Ground-state positivity for seven Pauli strings on five qubits

Each site has a spin ½ with Pauli matrices X, Y, Z, and a string is a product of these. Without a trial state, bound ⟨O⟩ from below in every ground state, for
  H = 4Z₃ + X₄ + Y₁Z₃ + 3Z₁X₄ − 3Z₁Y₂Z₃ − 2X₁X₂Z₅ + Z₂Y₃X₄
    O = Z₁Y₂Z₃

Lower bounds are rounded down. Percentages come from the rounded numbers as printed.

No operator A can lower a ground state's energy E₀, so ⟨A†[H, A]⟩ = ⟨A†(H − E₀)A⟩ ≥ 0. Write Re for the Hermitian part. Squares have nonnegative means in any state. Take
  A₁ = 5X₂ − 4iZ₁Z₂Z₃
    [H, A₁] = 8X₁Z₂ + 30iZ₁Z₂Z₃ − 24X₂ + 10iY₂Y₃X₄ + 8Z₁X₃X₄
    Re(A₁†[H, A₁]) = −240 − 32Y₁Z₃ + 246Z₁Y₂Z₃ − 82Z₂Y₃X₄ + 80Z₁X₂X₃X₄
  A₂ = 10 − 8Z₁Y₂Z₃ + 8Y₁Z₃ + 5Z₂Y₃X₄ − 6iX₁Y₂ − 4Z₁X₂X₃X₄
    A₂†A₂ = 305 − 296Z₁Y₂Z₃ + 64Y₁Z₃ + 164Z₂Y₃X₄ − 160Z₁X₂X₃X₄ + 4X₁X₂Y₃X₄
Let W = 2Re(A₁†[H, A₁]) + A₂†A₂, and compare it with O term by term:
operator | coefficient in W | in 196·O
Z₁Y₂Z₃ | 2·246 − 296 = 196 | 196
Y₁Z₃ | 2·(−32) + 64 = 0 | 0
Z₂Y₃X₄ | 2·(−82) + 164 = 0 | 0
Z₁X₂X₃X₄ | 2·80 − 160 = 0 | 0
X₁X₂Y₃X₄ | 4 | 0
1 | 2·(−240) + 305 = −175 | 0
So 196·O = W + 175 − 4X₁X₂Y₃X₄. As ⟨W⟩ ≥ 0 and no string's mean exceeds 1 in size, ⟨O⟩ ≥ (175 − 4)/196 = 171/196 ≥ 0.8724.

Numerically (uncertified) the least mean is 0.989, of which the bound proves 88%.